The Hartree–Fock weight in OCSe, from energy moments

OCSe is linear, in the order O–C–Se along z. It has O–C = 1.16 Å and C–Se = 1.72 Å. Ĥ is the Coulomb Hamiltonian of 16 electrons (32 more are frozen) in 11 orbitals: 9σ² 10σ² 11σ² 4π⁴ 12σ² 5π⁴ of Hartree–Fock (RHF) in cc-pVDZ, and the lowest 3 of the 4 virtual combinations closest to the STO-3G space. Its rounded integrals define a finite-basis problem, not the continuum one. Energies are in mEh, with totals counted from E(RHF) = −2512.562 Eh. The Fock levels are 9σ −1517 (66% on O), 10σ −1025 (57% on Se), 11σ −786 (82% on O), 4π −656 (64% on O), 12σ −611 (69% on Se), 5π −384 (83% on Se), 6π 187 (62% on C) and 13σ 292 (58% on Se). Percentages are uncertified weights of orbitals on atoms and, below, of vectors in excitations i → a of the RHF determinant (only the largest are listed).

ψ is the lowest of 2377 ¹A₁ states (in C₂v), with energy E₀. Bound w = |⟨Φ|ψ⟩|², for the RHF determinant Φ, from its Lanczos coefficients a_k (diagonal) and b_k, which encode its energy moments, and a sharp floor under the second level. Bounds are rounded outwards. Widths are taken from the printed bounds; other table entries, intermediate steps and diagnostics use unrounded values.

As exceptions, (V/D)², the share of the variance and the share of the slack come from the printed numbers.

The second ¹A₁ level (84% 5π → 6π), rounded down, is β = 139. A verified Cholesky factorization of Ĥ − β plus a rank-one term proves that only ψ lies below it (this step needs the whole matrix, and is not timed below). So w is Φ's whole weight below 139. These are the heaviest excitations in ψ, each with the norm V and mean energy D of its part of ĤΦ, and the first-order weight (V/D)² (all uncertified):
excitation | coupling V | energy D | (V/D)² | weight in ψ
4π² → 6π² | 258 | 1454 | 0.031 | 0.029
5π² → 6π² | 133 | 1067 | 0.016 | 0.017
12σ 5π → 6π 13σ | 134 | 1175 | 0.013 | 0.011
4π → 6π | 0 | – | 0 | 0.0037
10σ 5π → 6π 13σ | 79 | 1468 | 0.0029 | 0.0033

Their V² make up 69% of the variance, b₁² = 396.56². With a₁ = 0, Cantelli's inequality gives w ≥ 139²/(139² + 396.56²) ≈ 0.109. Next, a₂ = 1648.04, so the Ritz values are 824.02 ∓ √(824.02² + 396.56²) = −90.46 and 1738.50. As E₀ is below the first, averaging (Ĥ − 1738.50)² in Φ gives w ≤ (396.56² + 1738.50²)/1828.96² ≈ 0.951 (Gauss). For the other side, the pivots of the Lanczos matrix minus β start from d₁ = −139, with d₂ = 1648.04 − 139 + 396.56²/139 = 2640.4. Closing the chain with a* = β + b₂²/d₂ = 139 + 889.93²/2640.4 = 438.9 makes β an eigenvalue, with the levels −228.2, 139 and 2176.2 (Gauss–Radau) and the lowest eigenvector (1, −0.5754, 0.7676). No spectrum with these moments has less weight below β (Chebyshev–Markov–Stieltjes), so w ≥ 1/(1 + 0.5754² + 0.7676²) ≈ 0.520.

Repeating this for 10 steps (23 ms to find a_k and b_k), the lowest levels also enclose E₀ (Lehmann, Ritz). The last column uses the uncertified w = 0.90998:
k | a_k | b_k | d_k | a* | E₀ ≥ | E₀ ≤ | w ≥ | w ≤ | width/(1 − w)
1 | 0 | 397 | −139 | −992 | −1131.4 | 0 | 0.109 | 1 | 9.9
2 | 1648 | 890 | 2640 | 439 | −228.2 | −90.4 | 0.520 | 0.951 | 4.8
3 | 3056 | 1551 | 2617 | 1058 | −140.2 | −104.6 | 0.762 | 0.931 | 1.9
4 | 4163 | 2202 | 3105 | 1700 | −120.9 | −108.3 | 0.850 | 0.923 | 0.81
5 | 4875 | 2540 | 3175 | 2171 | −115.2 | −109.7 | 0.882 | 0.918 | 0.40
6 | 5159 | 2335 | 2987 | 1964 | −112.9 | −110.5 | 0.897 | 0.915 | 0.20
7 | 4875 | 2764 | 2911 | 2763 | −112.1 | −110.8 | 0.903 | 0.914 | 0.12
8 | 5309 | 2095 | 2546 | 1863 | −111.66 | −111.09 | 0.9065 | 0.9119 | 0.060
9 | 4623 | 2542 | 2760 | 2479 | −111.49 | −111.19 | 0.9081 | 0.9112 | 0.034
10 | 4787 | 2367 | 2308 | 2568 | −111.42 | −111.26 | 0.9088 | 0.9107 | 0.021

At k = 3, 88% of the slack is in the lower bound, whose spectrum puts 0.19 at 139. The true second level has no weight, and the heaviest excited levels have 0.0085 at 236 (71% 5π → 6π), 0.0042 at 627 (30% 5π² → 13σ²) and 0.0071 at 669 (22% 4π → 6π), uncertified. Lowering β to 14 or −61 would leave w ≥ 0.499 or 0.111. Knowing E₀ = −111.33 would give Eckart's w ≥ 139/250.33 ≈ 0.555, and Gordon's w ≤ 1/(1 + (111.33/396.56)²) ≈ 0.927, and then [0.852, 0.917] at k = 2, [0.893, 0.914] at k = 3 and [0.9035, 0.9120] at k = 4.

Varying O–C, with new orbitals each time:
O–C | b₁ | a₂ | b₂ | β | w ≥ (Cantelli) | w at k = 2 | w later | heaviest excitation
1.00 Å | 392 | 1800 | 829 | 221 | 0.241 | [0.706, 0.959] | [0.9316, 0.9357] at k = 7 | 2.4% 4π² → 6π²
1.16 Å | 397 | 1648 | 890 | 139 | 0.109 | [0.520, 0.951] | [0.9081, 0.9112] at k = 9 | 2.9% 4π² → 6π²
1.40 Å | 401 | 1543 | 957 | 61 | 0.022 | [0.283, 0.944] | [0.8745, 0.8782] at k = 10 | 3.2% 4π² → 6π²
1.60 Å | 380 | 1393 | 871 | 29 | 0.005 | [0.208, 0.939] | [0.8449, 0.8484] at k = 12 | 2.8% 5π² → 6π²
1.90 Å | 324 | 1225 | 710 | 6 | 0.0003 | [0.159, 0.943] | [0.7893, 0.7929] at k = 15 | 4.7% 12σ 4π → 6π 13σ

So w falls at each step from 1.00 Å to 1.90 Å.